Sturmian bounds for H₇⁶⁺ as a piece of the body-centred cubic lattice

Nuclei 1–7, each of charge 1, are fixed at (0,2,0), (1,1,1), (2,0,0), (2,2,0), (2,4,0), (3,3,1) and (4,2,0), in units of 2.5/√3. An electron in ℝ³, at distances r₁, …, r₇ from them, has H = −½Δ − 1/r₁ − … − 1/r₇ in atomic units. We enclose its ground energy E.

Bounds are rounded outwards (lower ones down, upper ones up), and the ratios Mv/v up for E's lower bound and down for its upper one. Gaps and percentages of −E come from the printed bounds.

The point group C₂v makes the sites within {1,3,5,7} and {2,6} equivalent. The table gives the distances Rᵢⱼ, the potential of the other charges Zⱼ, and ⟨H⟩ (rounded up) in each nucleus's own 1s orbital. Distances, overlaps and matrices are shown rounded, but used unrounded.
site | to 1 | to 2 | to 3 | to 4 | to 5 | to 6 | to 7 | Σ Zⱼ/Rᵢⱼ | 1s energy
1 | 0 | 2.5 | 4.08 | 2.89 | 4.08 | 4.79 | 5.77 | 1.62 | −2.10
2 | 2.5 | 0 | 2.5 | 2.5 | 4.79 | 4.08 | 4.79 | 1.86 | −2.33
4 | 2.89 | 2.5 | 2.89 | 0 | 2.89 | 2.5 | 2.89 | 2.19 | −2.65
Site 4 gives E ≤ −2.65, and merging all 7 units of charge gives E ≥ −24.5.

In the inner product of −½Δ + k²/2, k/rᵢ = Σₙ Pᵢₙ/n, where Pᵢₙ projects on the n² Sturmians of shell n about site i (hydrogen orbitals, all with exponent k). So H ≥ −k²/2 exactly when K = Σ ZᵢPᵢₙ/n is at most k (Birman–Schwinger). Past shell N, replacing 1/n by 1/(N+1) raises K and gives a lower bound on E, while replacing it by 0 gives an upper bound. As Σₙ Pᵢₙ = 1, either leaves a finite matrix.

For N = 1, K ≤ 3.5 + ½Σ ZᵢPᵢ₁, and that sum's nonzero eigenvalues are those of Mᵢⱼ = S(Rᵢⱼ)Zⱼ, with the overlap S(R) = (1+kR)e^(−kR). For a positive v, the top one lies between the least and greatest (Mv)ᵢ/vᵢ (Collatz–Wielandt). At k = 4.1, S(2.5) = 0.00040 and the rest are under 0.0005. With v = 1 the greatest ratio is 1.002. So K ≤ 3.5 + 1.002/2 ≤ 4.1, and E ≥ −8.405.
For the upper bound, K ≥ Σ ZᵢPᵢ₁. At k = 1.38, S(2.5) = 0.141, S(2.89) = 0.093, S(4.08) = 0.024, S(4.79) = 0.010 and S(5.77) = 0.0031. Here are M, with its columns summed over equivalent sites, and a v:
M | 1,3,5,7 | 2,6 | 4 | v | Mv/v
1 | 1.051 | 0.152 | 0.093 | 2 | 1.463
2 | 0.303 | 1.024 | 0.141 | 3 | 1.414
4 | 0.371 | 0.283 | 1 | 4 | 1.397
So K reaches 1.397 ≥ 1.38, and E ≤ −0.9522.

More shells, with k tuned, give these bounds in interval arithmetic. Only functions invariant under C₂v are needed, as the ground state is positive.
N | functions | tail 7/(N+1) | lower | upper | gap/(−E) | time
1 | 3 | 7/2 | −8.01 | −0.98 | 257% | 40 ms
2 | 12 | 7/3 | −4.53 | −1.43 | 113% | 30 ms
3 | 31 | 7/4 | −3.28 | −1.90 | 50% | 30 ms
4 | 63 | 7/5 | −2.90 | −2.30 | 22% | 40 ms
6 | 181 | 1 | −2.767 | −2.687 | 2.9% | 90 ms
8 | 394 | 7/9 | −2.750 | −2.723 | 0.99% | 0.3 s
12 | 1217 | 7/13 | −2.7426 | −2.7347 | 0.29% | 3.6 s
14 | 1883 | 7/15 | −2.7415 | −2.7366 | 0.18% | 6.5 s
From N = 8 to 14 the gap falls like N^−3.0. The upper bound passes site 4's −2.65 by N = 6. An uncertified Ritz calculation in 337 Gaussians gives −2.7395.

A cut only misprices the weight beyond it. Here, uncertified, are the N = 14 trial state's weights ⟨Pᵢₙ⟩ in percent, the Gaussians' ⟨1/rᵢ⟩ = −∂E/∂Zᵢ, and the same derivative of the N = 2 lower bound.
site | n=1 | 2 | 3 | 4 | 5 | 6 | n>6 | ⟨1/rᵢ⟩ | at N=2
1 | 1.5 | 5.3 | 15.8 | 28.9 | 27.3 | 12.7 | 8.5 | 0.352 | 1.12
2 | 6.9 | 13.5 | 23.6 | 27.6 | 17.9 | 6.2 | 4.3 | 0.468 | 1.39
4 | 42.5 | 32.8 | 15.7 | 6.4 | 1.4 | 0.3 | 0.9 | 0.927 | 1.58
So ⟨−½Δ⟩ ≈ −2.740 + 4×0.352 + 2×0.468 + 0.927 ≈ 0.53. Cutting only some sites from 8 shells to 2 drops the lower bound from −2.750 to −3.657 for {1,3,5,7} (33% of −E), −2.993 for {2,6} (8.9%) and −2.772 for {4} (0.80%).

Taking one nucleus away, with the others fixed, releases its repulsion less the rise in E:
removed | N | new E | repulsion lost | net energy released
1 | 7 | [−2.436, −2.401] | [1.6184, 1.6185] | [1.277, 1.318]
2 | 9 | [−2.372, −2.353] | [1.8627, 1.8628] | [1.474, 1.499]
4 | 12 | [−2.100, −2.088] | [2.1856, 2.1857] | [1.532, 1.550]
Losing nucleus 4 provably releases most among these.